A one-dimensional cluster ABCD with contact forces

The real line holds one particle A of mass 3, one particle B of mass 5, one particle C of mass 1 and one particle D of mass 1. H = Σpᵢ²/2mᵢ + Σgᵢⱼδ(xᵢ − xⱼ) over six pairs (ħ = 1), where g(AB) = −1, g(AC) = −1, g(AD) = −2, g(BC) = −1, g(BD) = −2 and g(CD) = −1. Is ABCD stable, and where is the bottom E of its spectrum?

Decimal bounds, including those on the margin of stability, are rounded outwards (lower ones down, upper ones up). Percentages come from the printed bounds.

A pair of reduced mass μ has the cusp exp(−κ|x|), with κ = −μg: κ(AB) = 1 × 15/8 = 15/8, κ(AC) = 1 × 3/4 = 3/4, κ(AD) = 2 × 3/4 = 3/2, κ(BC) = 1 × 5/6 = 5/6, κ(BD) = 2 × 5/6 = 5/3 and κ(CD) = 1 × 1/2 = 1/2. So AB is bound at −½ × 15/8 × 1 = −15/16, AC is bound at −½ × 3/4 × 1 = −3/8, AD is bound at −½ × 3/2 × 2 = −3/2, BC is bound at −½ × 5/6 × 1 = −5/12, BD is bound at −½ × 5/3 × 2 = −5/3 and CD is bound at −½ × 1/2 × 1 = −1/4.

Hall–Post: the internal kinetic energy is the sum of the pairs' relative ones with weights (mᵢ + mⱼ)/10, and each weight divides that pair's energy. That gives E ≥ −(15/16)/(4/5) − (3/8)/(2/5) − (3/2)/(2/5) − (5/12)/(3/5) − (5/3)/(3/5) − (1/4)/(1/5) = −6095/576 ≥ −10.5816.

Barta: E is at least the least Hψ/ψ of any positive ψ. The product ψ of the six cusps cancels every δ, and decays in each gap at the rate a = Σκ of the pairs spanning it. With vᵢ = −∂ᵢ ln ψ/mᵢ, the twelve orderings up to reflection have
ordering | a | v | Hψ/ψ = −Σ½mv² | probability
ABCD | 33/8, 19/4, 11/3 | −11/8, −1/8, 13/12, 11/3 | −2933/288 | 0.0611
ABDC | 33/8, 19/4, 25/12 | −11/8, −1/8, 8/3, 25/12 | −2477/288 | 0.1076
ACBD | 33/8, 113/24, 11/3 | −11/8, −7/12, 5/24, 11/3 | −2833/288 | 0.0617
ACDB | 33/8, 113/24, 35/8 | −11/8, −7/12, 1/3, 7/8 | −1433/288 | 0.0517
ADBC | 33/8, 115/24, 25/12 | −11/8, −2/3, 13/24, 25/12 | −1717/288 | 0.1066
ADCB | 33/8, 115/24, 35/8 | −11/8, −2/3, 5/12, 7/8 | −1457/288 | 0.0508
BACD | 35/8, 19/4, 11/3 | −7/8, −1/8, 13/12, 11/3 | −2663/288 | 0.0576
BADC | 35/8, 19/4, 25/12 | −7/8, −1/8, 8/3, 25/12 | −2207/288 | 0.1014
BCAD | 35/8, 115/24, 11/3 | −7/8, −5/12, 3/8, 11/3 | −2573/288 | 0.0571
BDAC | 35/8, 113/24, 25/12 | −7/8, −1/3, 7/8, 25/12 | −1523/288 | 0.1023
CABD | 25/12, 113/24, 11/3 | −25/12, −7/8, 5/24, 11/3 | −2923/288 | 0.1221
CBAD | 25/12, 115/24, 11/3 | −25/12, −13/24, 3/8, 11/3 | −2833/288 | 0.1200
The least value, in ABCD, proves E ≥ −2933/288 ≥ −10.1841. The probabilities go as 1/Πa, and averaging with their unrounded values gives E ≤ −8.0847.

The v need not be a gradient. Squaring ∂ᵢ + mᵢvᵢ proves E ≥ −max Σ½mv² whenever the separation speeds of two neighbours, before and after their exchange, add up to at least −2g: 2 for AB, 2 for AC, 4 for AD, 2 for BC, 4 for BD and 2 for CD. The optimum rounds to this, with v reversed and negated in mirror images.
ordering | v | Σ½mv²
ABCD | −1.26, −0.11, 1.01, 3.27 | 8.26815
ABDC | −1.32, −0.16, 2.49, 2.23 | 8.2641
ACBD | −1.39, −0.56, 0.32, 3.14 | 8.24075
ACDB | −1.71, −0.86, 0.01, 1.19 | 8.29625
ADBC | −1.72, −0.63, 0.72, 2.16 | 8.26485
ADCB | −1.8, −0.59, 0.54, 1.1 | 8.20485
BACD | −0.88, −0.03, 1.09, 3.38 | 8.2436
BADC | −0.93, −0.09, 2.61, 2.32 | 8.27165
BCAD | −0.93, −0.33, 0.55, 3.34 | 8.24825
BDAC | −1.16, −0.1, 1.2, 2.35 | 8.29025
CABD | −1.99, −0.82, 0.25, 3.19 | 8.23295
CBAD | −1.92, −0.52, 0.41, 3.32 | 8.28255
In CABD, for instance, CA has 1.17 + 0.83 = 2 with ACBD, AB has 1.07 + 0.93 = 2 with CBAD and BD has 2.94 + 1.06 = 4 with CADB. Hence E ≥ −8.29625.

For an upper bound, let the rate in a gap depend freely on the two groups that it separates: a = 4.4 for A–BCD, 4.8 for B–ACD, 2.1 for C–ABD, 3.4 for D–ABC, 4.7 for AB–CD, 5 for AC–BD and 5 for AD–BC.
ordering | probability | v | Σ½mv² | contacts Σga
ABCD | 0.0666 | −22/15, −0.06, 1.3, 3.4 | 9.861 | −4.4 − 4.7 − 3.4 = −12.5
ABDC | 0.1079 | −22/15, −0.06, 2.6, 2.1 | 8.821 | −4.4 − 9.4 − 2.1 = −15.9
ACBD | 0.0626 | −22/15, −0.6, 0.32, 3.4 | 9.443 | −4.4 − 5 − 6.8 = −16.2
ACDB | 0.0444 | −22/15, −0.6, 0.2, 0.96 | 5.731 | −4.4 − 5 − 9.6 = −19
ADBC | 0.1014 | −22/15, −0.6, 0.58, 2.1 | 6.453 | −8.8 − 10 − 2.1 = −20.9
ADCB | 0.0444 | −22/15, −0.6, 0.2, 0.96 | 5.731 | −8.8 − 5 − 4.8 = −18.6
BACD | 0.0611 | −0.96, 1/30, 1.3, 3.4 | 8.931 | −4.8 − 4.7 − 3.4 = −12.9
BADC | 0.0989 | −0.96, 1/30, 2.6, 2.1 | 7.891 | −4.8 − 9.4 − 2.1 = −16.3
BCAD | 0.0574 | −0.96, −0.2, 8/15, 3.4 | 8.531 | −4.8 − 5 − 6.8 = −16.6
BDAC | 0.0929 | −0.96, −0.2, 29/30, 2.1 | 5.931 | −9.6 − 10 − 2.1 = −21.7
CABD | 0.1312 | −2.1, −29/30, 0.32, 3.4 | 9.643 | −2.1 − 5 − 6.8 = −13.9
CBAD | 0.1312 | −2.1, −0.58, 8/15, 3.4 | 9.253 | −2.1 − 5 − 6.8 = −13.9
The unrounded entries give E ≤ −8.1585, and sums of 3, 8 and 24 such functions give −8.1693, −8.1854 and −8.1914 (1.1 s).

Against E ≤ −8.1914, relative gaps are 29% for Hall–Post, 24% for Barta and 0.84% for the unrounded v, whose bound is −8.2606 (30 ms). Uncertified, the optimum's multipliers (and the trial state) give probability 0.144 (0.136) to CABD, 0.141 (0.133) to CBAD and 0.111 (0.110) to ABDC, the trial state's three likeliest orderings, while ⟨δ⟩ is 2.73 (2.82) for AB, 1.52 (1.53) for AC, 2.26 (2.20) for AD, 1.58 (1.60) for BC, 2.40 (2.35) for BD and 1.37 (1.33) for CD.

The same bound on the fragments gives thresholds of at least −5.6760 for C + ABD, at least −2.8673 for A + BCD, at least −2.6169 for B + ACD, at least −2.2562 for D + ABC, −49/24 for AC + BD, −23/12 for AD + BC and −19/16 for AB + CD. So ABCD is stable, by at least 2.5154, or about 31% of |E|.